Building the Kantorovich potential of five electrons on 11 sites of a face-centred cubic lattice

A finite lattice model has five electrons, at most one per site. With coordinates in units of 1/√2, the sites are A (2,1,0), B (1,2,0), C (0,0,1), D (1,1,1), E (2,2,1), F (2,1,2), G (1,2,2), H (2,3,2), J (1,4,2), K (1,1,3), L (2,2,3). The softened Coulomb pair energy 180/(r + 2) is rounded to w = 60, 53, 48, 45, 42, 40, 39, 36 at squared distances r² = 1, 2, 3, 4, 5, 6, 7, 9. The mean occupations are ρ = A 0.35, B 0.3, C 0.3, D 0.55, E 0.5, F 0.95, G 0.5, H 0.35, J 0.2, K 0.5, L 0.5. A plan is a mixture of configurations (lists of occupied sites) with these means, and V is the least mean repulsion of any plan. No quantum state with these occupations has less.

The pair energies are
   B  C  D  E  F  G  H  J  K  L
A 60 48 60 60 53 48 45 39 42 42
B    48 60 60 48 53 48 45 42 42
C       60 45 48 48 39 36 48 40
D          60 60 60 48 42 53 48
E             60 60 60 48 48 53
F                60 53 42 60 60
G                   60 53 60 60
H                      60 48 60
J                         42 48
K                            60

Given any potential u on the sites, call a configuration's repulsion minus its sum of u its net energy. If c is the lowest of the 462 net energies, averaging gives V ≥ c + Σ u_i ρ_i. Start from u = 0. The lowest configuration is ACJKL, so V ≥ c = 48 + 39 + 42 + 42 + 36 + 48 + 40 + 42 + 48 + 60 = 445.

If every lowest configuration has at most k electrons in a set S, but ρ(S) > k, raising u on S by δ gains δ(ρ(S) − k), until a fuller configuration ties. Each step scans many sets for an S with a large gain. It lists the configurations that are lowest, then one that ties with them soonest and its present net energy.
1. S = DEFGHKL has ρ = 3.85 but gets 2 from ACJKL. CEJKL has 3 there, at 468, so δ = 23. Now u = (0, 0, 0, 23, 23, 23, 23, 23, 0, 23, 23), c = 399, V ≥ 487.55.
2. S = ABDEFG has ρ = 3.15 but gets 1 from ACJKL, CEJKL. ADJKL has 2 there, at 476 − 23 − 23 − 23 = 407, so δ = 8. Now u = (8, 8, 0, 31, 31, 31, 31, 23, 0, 23, 23), c = 391, V ≥ 504.75.
3. S = ABDEFG has ρ = 3.15 but gets at most 2 from ACJKL, ADJKL, CEJKL. DEFJK has 3 there, at 515 − 31 − 31 − 31 − 23 = 399, so δ = 8. Now u = (16, 16, 0, 39, 39, 39, 39, 23, 0, 23, 23), c = 375, V ≥ 513.95.
4. S = ABCDEFGKL has ρ = 4.45 but gets 4 from ADJKL, DEFJK. ACEKL has 5 there, at 486 − 16 − 39 − 23 − 23 = 385, so δ = 10. Now u = (26, 26, 10, 49, 49, 49, 49, 23, 0, 33, 33), c = 335, V ≥ 518.45.
5. S = FGH has ρ = 1.8 but gets at most 1 from ACEKL, ADJKL, BCEKL, DEFJK. ACFGH has 3 there, at 502 − 26 − 10 − 49 − 49 − 23 = 345, so δ = 10/2 = 5. Now u = (26, 26, 10, 49, 49, 54, 54, 28, 0, 33, 33), c = 330, V ≥ 522.45.
6. S = DEFGHL has ρ = 3.35 but gets 3 from ACFGH, ACFGL, BCFGL, BDFHK, DEFJK. CEFGL has 4 there, at 534 − 10 − 49 − 54 − 54 − 33 = 334, so δ = 4. Now u = (26, 26, 10, 53, 53, 58, 58, 32, 0, 33, 37), c = 318, V ≥ 523.85.
7. S = ABEFGHJKL has ρ = 4.15 but gets 4 from ACFGH, ACFGL, BCFGL, BDFHK, CEFGL, DEFJK. ABFGL has 5 there, at 526 − 26 − 26 − 58 − 58 − 37 = 321, so δ = 3. Now u = (29, 29, 10, 53, 56, 61, 61, 35, 3, 36, 40), c = 306, V ≥ 524.3.
8. S = ADEHL has ρ = 2.25 but gets at most 2 from ABFGL, ACFGH, ACFGL, BCFGL, BDFHK, CEFGL, DEFJK. ADFGL has 3 there, at 551 − 29 − 53 − 61 − 61 − 40 = 307, so δ = 1. Now u = (30, 29, 10, 54, 57, 61, 61, 36, 3, 36, 41), c = 304, V ≥ 524.55.
9. S = AEHKL has ρ = 2.2 but gets 2 from ABFGL, ACFGH, ACFGL, ADFGL, BDFHK, CEFGL, DEFJK. ACEGL has 3 there, at 504 − 30 − 10 − 57 − 61 − 41 = 305, so δ = 1. Now u = (31, 29, 10, 54, 58, 61, 61, 37, 3, 37, 42), c = 302, V ≥ 524.75.
10. S = HJL has ρ = 1.05 but gets 1 from ABFGL, ACEGL, ACFGH, ACFGL, ADFGL, ADFHK, AFGHK, BDFHK, CEFGL, DEFJK. ADFJL has 2 there, at 494 − 31 − 54 − 61 − 3 − 42 = 303, so δ = 1. Now u = (31, 29, 10, 54, 58, 61, 61, 38, 4, 37, 43), c = 301, V ≥ 524.8.

The lowest configurations can now be mixed into ρ, and such a plan attains the bound:
probability | configuration | repulsion | sum of u
0.25 | CEFGL | 45 + 48 + 48 + 40 + 60 + 60 + 53 + 60 + 60 + 60 = 534 | 233
0.2 | BDFHK | 60 + 48 + 48 + 42 + 60 + 48 + 53 + 53 + 60 + 48 = 520 | 219
0.15 | DEFJK | 60 + 60 + 42 + 53 + 60 + 48 + 48 + 42 + 60 + 42 = 515 | 214
0.1 | ABFGL | 60 + 53 + 48 + 42 + 48 + 53 + 42 + 60 + 60 + 60 = 526 | 225
0.1 | ADFHK | 60 + 53 + 45 + 42 + 60 + 48 + 53 + 53 + 60 + 48 = 522 | 221
0.05 | ACEGL | 48 + 60 + 48 + 42 + 45 + 48 + 40 + 60 + 53 + 60 = 504 | 203
0.05 | ADFGL | 60 + 53 + 48 + 42 + 60 + 60 + 48 + 60 + 60 + 60 = 551 | 250
0.05 | AFGHK | 53 + 48 + 45 + 42 + 60 + 53 + 60 + 60 + 60 + 48 = 529 | 228
0.05 | DEFJL | 60 + 60 + 42 + 48 + 60 + 48 + 53 + 42 + 60 + 48 = 521 | 220
Hence V = 0.25·534 + 0.2·520 + 0.15·515 + 0.1·526 + 0.1·522 + 0.05·504 + 0.05·551 + 0.05·529 + 0.05·521 = 524.8, which is 73.77 below the mean field, Σ_{i<j} w_ij ρ_i ρ_j ≈ 598.57. Relative to that 73.77, the gap was 108% initially, 27% after step 2, 3.2% after step 5, 0.34% after step 8 and 0.068% after step 9.

Since c doesn't depend on ρ, the same u is a tangent bound for every other density:
charge moved | tangent bound | exact | an optimal plan
0.1 from G to L | 524.8 − 0.1·18 = 523 | 523.3 | 0.3 CEFGL + 0.2 BDFHK + 0.1 ADFHK + 0.1 ADFJL + 0.05 ABFGL + 0.05 ADEKL + 0.05 AFGHK + 0.05 BEFKL + 0.05 DEFJK + 0.05 DEFJL
0.25 from E to J | 524.8 − 0.25·54 = 511.3 | 512.85 | 0.2 BCFGL + 0.2 DEFJK + 0.15 AFGHK + 0.1 ADFJL + 0.1 BDFHK + 0.1 DFGJL + 0.05 ACFGH + 0.05 ADHKL + 0.05 CEFJL
0.35 from H to C | 524.8 − 0.35·28 = 515 | 520.25 | 0.25 ACFGL + 0.2 CDEFL + 0.15 BDFGK + 0.15 DEFJK + 0.1 BCEFK + 0.05 ACEGK + 0.05 ADFJK + 0.05 BCFGL
0.35 from K to D | 524.8 + 0.35·17 = 530.75 | 533.3 | 0.35 ADFGH + 0.15 CDEFL + 0.15 DEFJK + 0.1 BCEFL + 0.1 BDFGL + 0.05 BDEFL + 0.05 BDFJL + 0.05 CDEGL